A lower bound worked in full for singlet AsH₂⁺ with As–H1 at 2.2 Å, (4e, 4o)

The model geometry, chosen for the singlet, is C2v, with these bond lengths in Å: each As–H 1.53. Angle: H1–As–H2 91°. From there As–H1 is set to 2.2 Å, the pieces moving rigidly. H is the Coulomb Hamiltonian of 4 electrons in the 4 natural orbitals of a ¹A′ CASSCF/def2-SVP solution, with 15 inner orbitals (11 a′, 4 a″) kept full.

Orbitals (Cs labels; main atomic weights):
1 (a′): on As; As 4s 72%, As 4p 23%
2 (a′): σ(As–H1); As 4p 58%, H1 1s 40%
3 (a′): σ*(As–H1); H1 1s 56%, As 4p 41%
4 (a″): As 4pπ

With E_pq = Σ_σ a†_pσ a_qσ, and leaving out the constant energy of the nuclei and inner orbitals, H = Σ h_pq E_pq + ½ Σ (pq|rs)(E_pq E_rs − δ_qr E_ps). The integrals below, rounded to whole millihartrees (mEh), define this finite model, whose lower bounds say nothing about the continuum. Those not related to them by permutation symmetry are zero.
h₁₁ = −1952, h₂₂ = −1631, h₃₃ = −1437, h₄₄ = −1587, h₁₂ = −16, h₁₃ = −75, h₂₃ = −94
(11|11) = 472, (22|22) = 388, (33|33) = 441, (44|44) = 496, (11|22) = 332, (11|33) = 329, (11|44) = 455, (22|33) = 402, (22|44) = 313, (33|44) = 307
(12|12) = 56, (13|13) = 40, (14|14) = 104, (23|23) = 143, (24|24) = 19, (34|34) = 13
(11|12) = −26, (11|13) = 31, (11|23) = 77, (12|13) = 28, (12|22) = 30, (12|23) = −46, (12|33) = 39, (12|44) = −45, (13|22) = 2, (13|23) = 16, (13|33) = 3, (13|44) = 18, (14|24) = −28, (14|34) = 4, (22|23) = −44, (23|33) = −76, (23|44) = 88, (24|34) = 11

Enclose its lowest singlet energy E by a trial state and a certificate short enough to check.

Energy bounds are rounded outwards (lower ones down, upper ones up), and floors on eigenvalues and the certificate's constant are rounded down. Gaps come from the printed energies.

The determinant Φ with occupations |2200⟩ has E₀ = 2h₁₁ + 2h₂₂ + (11|11) + (22|22) + 4(11|22) − 2(12|12) = −5090. These orthogonal functions have its spin:
E₃₂²Φ/2, with coupling to Φ (23|23) = 143, lies −2h₂₂ + 2h₃₃ − (22|22) + (33|33) − 4(11|22) + 4(11|33) + 2(12|12) − 2(13|13) = 461 above it
E₄₁²Φ/2, with coupling to Φ (14|14) = 104, lies −2h₁₁ + 2h₄₄ − (11|11) + (44|44) − 4(11|22) + 4(22|44) + 2(12|12) − 2(24|24) = 752 above it
E₄₁E₄₂Φ, with squared norm 2 and coupling to Φ 2(14|24) = −56
E₃₁²E₄₂²Φ/4, with coupling to Φ 0
E₃₁E₃₂Φ, with squared norm 2 and coupling to Φ 2(13|23) = 32
On Φ and these, H − E₀ has the lower triangle [0; 143, 461; 104, 0, 752; −56, 0, 96, 1260; 0, 104, 143, −32, 1181; 32, −40, 0, 26, 56, 1482]. The coefficients 1, −0.29, −0.14, 0.05, 0.04, −0.03 give E ≤ −5090 − 66.0921/1.1121 ≤ −5149.42. Full CI, which is numerically exact, gives E ≤ −5150.670, so the correlation energy E₀ − E is 60.670 mEh.

On 4 electrons, H is a sum over pairs of K = (h + h′)/3 + v, where h and h′ act on the pair's two electrons and v is their repulsion. A singlet has on average 3 singlet and 3 triplet pairs. Each costs at least K's lowest eigenvalue for its spin (the D condition). The normalized pair 11 has 2×(−1952)/3 + 472 = −829.3, and 12 has (−1952 − 1631)/3 + 332 ± 56. Here are K's blocks, as rounded lower triangles, each with a floor on its eigenvalues that was proved by exact elimination.
Singlet 11, 12, 13, 22, 23, 33, 44: [−829.3; −44.3, −806.3; 8.5, 73.7, −760.7; 56.0, 34.9, −65.1, −699.3; 39.6, −69.0, 49.7, −106.5, −477.7; 40.0, 22.6, −31.1, 143.0, −151.8, −517.0; 104.0, −39.6, 5.7, 19.0, 15.6, 13.0, −562.0] ≥ −924.5
Singlet 14, 24, 34: [−620.7; −78.3, −740.7; −3.0, 67.7, −688.0] ≥ −809.6
Triplet 12, 13, 23: [−918.3; 17.7, −840.7; −23.0, 17.7, −763.7] ≥ −926.5
Triplet 14, 24, 34: [−828.7; −22.3, −778.7; −11.0, 45.7, −714.0] ≥ −837.6
So E ≥ −3×924.5 − 3×926.5 = −5553.0, a gap of 663% of the correlation energy.

Holes give the Q condition. The full shell has the Fock elements F₁₁ = −1952 + 472 + 2×332 − 56 + 2×329 − 40 + 2×455 − 104 = 552, F₂₂ = −1631 + 388 + 2×332 − 56 + 2×402 − 143 + 2×313 − 19 = 633, F₃₃ = −1437 + 441 + 2×329 − 40 + 2×402 − 143 + 2×307 − 13 = 884, F₄₄ = −1587 + 496 + 2×455 − 104 + 2×313 − 19 + 2×307 − 13 = 923, F₁₂ = −12, F₁₃ = 41 and F₂₃ = 77, and the energy tr(h + F) = −3615. Its 4 holes have −F for h and the same repulsion, and form 3 singlet and 3 triplet pairs.
Singlet 11, 12, 13, 22, 23, 33, 44: [104.0; −31.1, −7.0; 24.5, 79.3, −109.7; 56.0, 48.1, −65.1, −34.0; 39.6, −57.7, 59.0, −98.5, 39.3; 40.0, 22.6, −15.1, 143.0, −143.8, −148.3; 104.0, −39.6, 5.7, 19.0, 15.6, 13.0, −119.3] ≥ −276.0
Singlet 14, 24, 34: [67.3; −69.0, −186.7; 8.3, 73.3, −282.3] ≥ −326.4
Triplet 12, 13, 23: [−119.0; 23.3, −189.7; −34.3, 27.0, −246.7] ≥ −268.5
Triplet 14, 24, 34: [−140.7; −13.0, −224.7; 0.3, 51.3, −308.3] ≥ −333.0
So E ≥ −3615 − 3×326.4 − 3×333.0 = −5593.2, a gap of 729%.

Subtracting squares first does better. Let γ_pq = ⟨E_pq⟩ and Γ_pq,rs = Σ_στ ⟨a†_pσ a†_qτ a_sτ a_rσ⟩ = Γ_qp,sr = Γ_rs,pq in a real state, so that ⟨H⟩ = Σ h_pq γ_pq + ½ Σ (pr|qs) Γ_pq,rs. ‖B‖² is ⟨B†B⟩ summed over any spin components, P†_pq = a†_p↑a†_q↓ + a†_q↑a†_p↓ (one term if p = q), T†_pq creates a normalized triplet pair, and σ_pq = a†_p σ a_q with Pauli's matrices.
s₁ = ‖P†₂₂ − 0.64P†₁₃ − 0.31P†₂₃ + 0.27P†₃₃‖² = 2.0843 − 0.4096γ₁₁ − 1.0961γ₂₂ − 0.5786γ₃₃ − 0.3968γ₁₂ + 0.3456γ₁₃ + 0.7874γ₂₃ + 0.4096Γ₁₃,₁₃ + 0.4096Γ₁₃,₃₁ + 0.5Γ₂₂,₂₂ + 0.0961Γ₂₃,₂₃ + 0.0961Γ₂₃,₃₂ + 0.03645Γ₃₃,₃₃ − 1.28Γ₁₃,₂₂ + 0.3968Γ₁₃,₂₃ + 0.3968Γ₁₃,₃₂ − 0.3456Γ₁₃,₃₃ − 0.62Γ₂₂,₂₃ + 0.27Γ₂₂,₃₃ − 0.1674Γ₂₃,₃₃
s₂ = ‖P†₁₄ − 0.25P†₂₄‖² = 2.125 − γ₁₁ − 0.0625γ₂₂ − 1.0625γ₄₄ + 0.5γ₁₂ + Γ₁₄,₁₄ + Γ₁₄,₄₁ + 0.0625Γ₂₄,₂₄ + 0.0625Γ₂₄,₄₂ − 0.5Γ₁₄,₂₄ − 0.5Γ₁₄,₄₂
s₃ = ‖P†₁₁ + 0.54P†₂₃ − 0.5P†₁₂ + 0.23P†₄₄‖² = 2.1361 − 1.25γ₁₁ − 0.5416γ₂₂ − 0.2916γ₃₃ − 0.0529γ₄₄ + γ₁₂ + 0.54γ₁₃ + 0.5Γ₁₁,₁₁ + 0.25Γ₁₂,₁₂ + 0.25Γ₁₂,₂₁ + 0.2916Γ₂₃,₂₃ + 0.2916Γ₂₃,₃₂ + 0.02645Γ₄₄,₄₄ − Γ₁₁,₁₂ + 1.08Γ₁₁,₂₃ + 0.23Γ₁₁,₄₄ − 0.54Γ₁₂,₂₃ − 0.54Γ₁₂,₃₂ − 0.23Γ₁₂,₄₄ + 0.2484Γ₂₃,₄₄
s₄ = ‖σ₁₁ − 0.55σ₂₃ + 0.53σ₄₄ + 0.16σ₃₂‖² = 3γ₁₁ + 0.0768γ₂₂ + 0.9075γ₃₃ + 0.8427γ₄₄ − 3Γ₁₁,₁₁ − 1.06Γ₁₄,₁₄ − 2.12Γ₁₄,₄₁ − 0.6562Γ₂₃,₂₃ − 0.3281Γ₂₃,₃₂ − 0.8427Γ₄₄,₄₄ + 0.78Γ₁₂,₁₃ + 1.56Γ₁₂,₃₁ + 0.528Γ₂₂,₃₃ + 0.4134Γ₂₄,₃₄ + 0.8268Γ₂₄,₄₃
s₅ = ‖P†₁₁ + 0.26P†₂₂ + 0.17P†₄₄ + 0.14P†₃₃‖² = 1.1161 − γ₁₁ − 0.0676γ₂₂ − 0.0196γ₃₃ − 0.0289γ₄₄ + 0.5Γ₁₁,₁₁ + 0.0338Γ₂₂,₂₂ + 0.0098Γ₃₃,₃₃ + 0.01445Γ₄₄,₄₄ + 0.26Γ₁₁,₂₂ + 0.14Γ₁₁,₃₃ + 0.17Γ₁₁,₄₄ + 0.0364Γ₂₂,₃₃ + 0.0442Γ₂₂,₄₄ + 0.0238Γ₃₃,₄₄
s₆ = ‖P†₂₂ − 0.5P†₂₃ + 0.3P†₃₃ + 0.28P†₁₂‖² = 1.7468 − 0.0784γ₁₁ − 1.3284γ₂₂ − 0.34γ₃₃ − 0.56γ₁₂ + 0.28γ₁₃ + 1.3γ₂₃ + 0.0784Γ₁₂,₁₂ + 0.0784Γ₁₂,₂₁ + 0.5Γ₂₂,₂₂ + 0.25Γ₂₃,₂₃ + 0.25Γ₂₃,₃₂ + 0.045Γ₃₃,₃₃ + 0.56Γ₁₂,₂₂ − 0.28Γ₁₂,₂₃ − 0.28Γ₁₂,₃₂ + 0.168Γ₁₂,₃₃ − Γ₂₂,₂₃ + 0.3Γ₂₂,₃₃ − 0.3Γ₂₃,₃₃
s₇ = ‖E₁₄ + 0.17E₄₁ − 0.15E₂₄ − 0.08E₄₂‖² = 0.0289γ₁₁ + 0.0064γ₂₂ + 1.0225γ₄₄ − 0.0272γ₁₂ + 1.0289Γ₁₄,₄₁ + 0.0289Γ₂₄,₄₂ + 0.34Γ₁₁,₄₄ − 0.211Γ₁₂,₄₄ − 0.3272Γ₁₄,₄₂ + 0.024Γ₂₂,₄₄
s₈ = ‖P†₁₂ + 0.5P†₁₁ − 0.06P†₄₄ + 0.03P†₂₃‖² = 2.2554 − 1.25γ₁₁ − 1.0009γ₂₂ − 0.0009γ₃₃ − 0.0036γ₄₄ − γ₁₂ − 0.06γ₁₃ + 0.125Γ₁₁,₁₁ + Γ₁₂,₁₂ + Γ₁₂,₂₁ + 0.0009Γ₂₃,₂₃ + 0.0009Γ₂₃,₃₂ + 0.0018Γ₄₄,₄₄ + Γ₁₁,₁₂ + 0.03Γ₁₁,₂₃ − 0.03Γ₁₁,₄₄ + 0.06Γ₁₂,₂₃ + 0.06Γ₁₂,₃₂ − 0.12Γ₁₂,₄₄ − 0.0036Γ₂₃,₄₄
s₉ = ‖T†₂₃ − 0.65T†₁₂ + 0.43T†₁₃‖² = 4.8222 − 0.9111γ₁₁ − 2.13375γ₂₂ − 1.77735γ₃₃ − 1.29γ₁₂ − 1.95γ₁₃ + 0.8385γ₂₃ + 0.21125Γ₁₂,₁₂ − 0.21125Γ₁₂,₂₁ + 0.09245Γ₁₃,₁₃ − 0.09245Γ₁₃,₃₁ + 0.5Γ₂₃,₂₃ − 0.5Γ₂₃,₃₂ − 0.2795Γ₁₂,₁₃ − 0.65Γ₁₂,₂₃ + 0.2795Γ₁₂,₃₁ + 0.65Γ₁₂,₃₂ + 0.43Γ₁₃,₂₃ − 0.43Γ₁₃,₃₂
s₁₀ = ‖σ₂₃ + 0.55σ₁₁ − 0.29σ₃₂ + 0.07σ₄₄‖² = 0.9075γ₁₁ + 0.2523γ₂₂ + 3γ₃₃ + 0.0147γ₄₄ − 0.9075Γ₁₁,₁₁ − 0.077Γ₁₄,₁₄ − 0.154Γ₁₄,₄₁ − 2.1682Γ₂₃,₂₃ − 1.0841Γ₂₃,₃₂ − 0.0147Γ₄₄,₄₄ − 0.781Γ₁₂,₁₃ − 1.562Γ₁₂,₃₁ + 1.74Γ₂₂,₃₃ − 0.0994Γ₂₄,₃₄ − 0.1988Γ₂₄,₄₃

In ⟨H⟩ − 65s₁ − 60.8s₂ − 63s₃ − 34.7s₄ − 198s₅ − 116s₆ − 106s₇ − 21s₈ − 26.5s₉ − 2.2s₁₀, these coefficients change:
constant: −2.0843×65 − 2.125×60.8 − 2.1361×63 − 1.1161×198 − 1.7468×116 − 2.2554×21 − 4.8222×26.5 ≥ −998.03
γ₁₁: −1952 + 0.4096×65 + 60.8 + 1.25×63 − 3×34.7 + 198 + 0.0784×116 − 0.0289×106 + 1.25×21 + 0.9111×26.5 − 0.9075×2.2 ≈ −1637.5
γ₂₂: −1631 + 1.0961×65 + 0.0625×60.8 + 0.5416×63 − 0.0768×34.7 + 0.0676×198 + 1.3284×116 − 0.0064×106 + 1.0009×21 + 2.13375×26.5 − 0.2523×2.2 ≈ −1280.69
γ₃₃: −1437 + 0.5786×65 + 0.2916×63 − 0.9075×34.7 + 0.0196×198 + 0.34×116 + 0.0009×21 + 1.77735×26.5 − 3×2.2 ≈ −1328.67
γ₄₄: −1587 + 1.0625×60.8 + 0.0529×63 − 0.8427×34.7 + 0.0289×198 − 1.0225×106 + 0.0036×21 − 0.0147×2.2 ≈ −1650.93
γ₁₂: −32 + 0.3968×65 − 0.5×60.8 − 63 + 0.56×116 + 0.0272×106 + 21 + 1.29×26.5 ≈ 23.42
γ₁₃: −150 − 0.3456×65 − 0.54×63 − 0.28×116 + 0.06×21 + 1.95×26.5 ≈ −186.03
γ₂₃: −188 − 0.7874×65 − 1.3×116 − 0.8385×26.5 ≈ −412.2
Γ₁₁,₁₁: 236 − 0.5×63 + 3×34.7 − 0.5×198 − 0.125×21 + 0.9075×2.2 ≈ 208.97
Γ₁₂,₁₂: 332 − 0.25×63 − 0.0784×116 − 21 − 0.21125×26.5 ≈ 280.56
Γ₁₂,₂₁: 56 − 0.25×63 − 0.0784×116 − 21 + 0.21125×26.5 ≈ 15.75
Γ₁₃,₁₃: 329 − 0.4096×65 − 0.09245×26.5 ≈ 299.93
Γ₁₃,₃₁: 40 − 0.4096×65 + 0.09245×26.5 ≈ 15.83
Γ₁₄,₁₄: 455 − 60.8 + 1.06×34.7 + 0.077×2.2 ≈ 431.15
Γ₁₄,₄₁: 104 − 60.8 + 2.12×34.7 − 1.0289×106 + 0.154×2.2 ≈ 8.04
Γ₂₂,₂₂: 194 − 0.5×65 − 0.0338×198 − 0.5×116 ≈ 96.81
Γ₂₃,₂₃: 402 − 0.0961×65 − 0.2916×63 + 0.6562×34.7 − 0.25×116 − 0.0009×21 − 0.5×26.5 + 2.1682×2.2 ≈ 362.65
Γ₂₃,₃₂: 143 − 0.0961×65 − 0.2916×63 + 0.3281×34.7 − 0.25×116 − 0.0009×21 + 0.5×26.5 + 1.0841×2.2 ≈ 116.38
Γ₂₄,₂₄: 313 − 0.0625×60.8 = 309.2
Γ₂₄,₄₂: 19 − 0.0625×60.8 − 0.0289×106 ≈ 12.14
Γ₃₃,₃₃: 220.5 − 0.03645×65 − 0.0098×198 − 0.045×116 ≈ 210.97
Γ₄₄,₄₄: 248 − 0.02645×63 + 0.8427×34.7 − 0.01445×198 − 0.0018×21 + 0.0147×2.2 ≈ 272.71
Γ₁₁,₁₂: −52 + 63 − 21 = −10
Γ₁₁,₂₂: 56 − 0.26×198 = 4.52
Γ₁₁,₂₃: 56 − 1.08×63 − 0.03×21 = −12.67
Γ₁₁,₃₃: 40 − 0.14×198 = 12.28
Γ₁₁,₄₄: 104 − 0.23×63 − 0.17×198 − 0.34×106 + 0.03×21 = 20.44
Γ₁₂,₁₃: 154 − 0.78×34.7 + 0.2795×26.5 + 0.781×2.2 ≈ 136.06
Γ₁₂,₂₂: 60 − 0.56×116 = −4.96
Γ₁₂,₂₃: −92 + 0.54×63 + 0.28×116 − 0.06×21 + 0.65×26.5 ≈ −9.54
Γ₁₂,₃₁: 56 − 1.56×34.7 − 0.2795×26.5 + 1.562×2.2 ≈ −2.1
Γ₁₂,₃₂: 4 + 0.54×63 + 0.28×116 − 0.06×21 − 0.65×26.5 ≈ 52.02
Γ₁₂,₃₃: 32 − 0.168×116 ≈ 12.51
Γ₁₂,₄₄: −56 + 0.23×63 + 0.211×106 + 0.12×21 ≈ −16.62
Γ₁₃,₂₂: −92 + 1.28×65 = −8.8
Γ₁₃,₂₃: 78 − 0.3968×65 − 0.43×26.5 ≈ 40.81
Γ₁₃,₃₂: 32 − 0.3968×65 + 0.43×26.5 ≈ 17.6
Γ₁₃,₃₃: 6 + 0.3456×65 ≈ 28.46
Γ₁₄,₂₄: −90 + 0.5×60.8 = −59.6
Γ₁₄,₄₂: −56 + 0.5×60.8 + 0.3272×106 ≈ 9.08
Γ₂₂,₂₃: −88 + 0.62×65 + 116 = 68.3
Γ₂₂,₃₃: 143 − 0.27×65 − 0.528×34.7 − 0.0364×198 − 0.3×116 − 1.74×2.2 ≈ 61.29
Γ₂₂,₄₄: 19 − 0.0442×198 − 0.024×106 ≈ 7.7
Γ₂₃,₃₃: −152 + 0.1674×65 + 0.3×116 ≈ −106.32
Γ₂₃,₄₄: 22 − 0.2484×63 + 0.0036×21 ≈ 6.43
Γ₂₄,₃₄: 176 − 0.4134×34.7 + 0.0994×2.2 ≈ 161.87
Γ₂₄,₄₃: 22 − 0.8268×34.7 + 0.1988×2.2 ≈ −6.25
Γ₃₃,₄₄: 13 − 0.0238×198 ≈ 8.29
Sharing each, unrounded, among its equal moments gives new integrals, and a new K.
Singlet 11, 12, 13, 22, 23, 33, 44: [−673.72; −1.55, −676.42; −0.01, −1.72, −672.97; 4.52, 2.01, −6.22, −660.18; −8.96, −9.76, 33.11, −48.86, −390.75; 12.28, 8.85, −23.72, 61.29, −172.34, −463.84; 20.44, −11.75, 5.66, 7.70, 4.54, 8.29, −555.20] ≥ −678.06
Singlet 14, 24, 34: [−656.95; −21.36, −655.87; −9.00, 9.11, −673.20] ≥ −677.79
Triplet 12, 13, 23: [−707.92; 0.38, −704.62; 0.23, 15.51, −623.52] ≥ −708.11
Triplet 14, 24, 34: [−673.03; −30.44, −680.14; −17.00, 15.36, −699.20] ≥ −707.76
So E ≥ −998.03 − 3×678.06 − 3×708.11 = −5156.54, a gap of 9.7%, and with the short trial state −5156.54 ≤ E ≤ −5149.42.

What each square buys, with the weights optimized afresh each time:
square | E ≥ with those up to it | E ≥ with all but it
s₁ | −5441 | −5206.2
s₂ | −5415 | −5179.4
s₃ | −5328.0 | −5212.8
s₄ | −5325.3 | −5281.1
s₅ | −5246.4 | −5274.1
s₆ | −5215.2 | −5238.6
s₇ | −5201.5 | −5189.6
s₈ | −5178.4 | −5191.5
s₉ | −5158.5 | −5178.1
s₁₀ | −5155.8 | −5158.5

A semidefinite program over all squares of aa, a†a† and a†a (DQG) certifies −5151.318 (a gap of 1.1%, in 0.04 s). Adding T1 and T2′, the sums of two squares of cubic operators whose three-electron terms cancel, gives −5150.671 (exact but for rounding).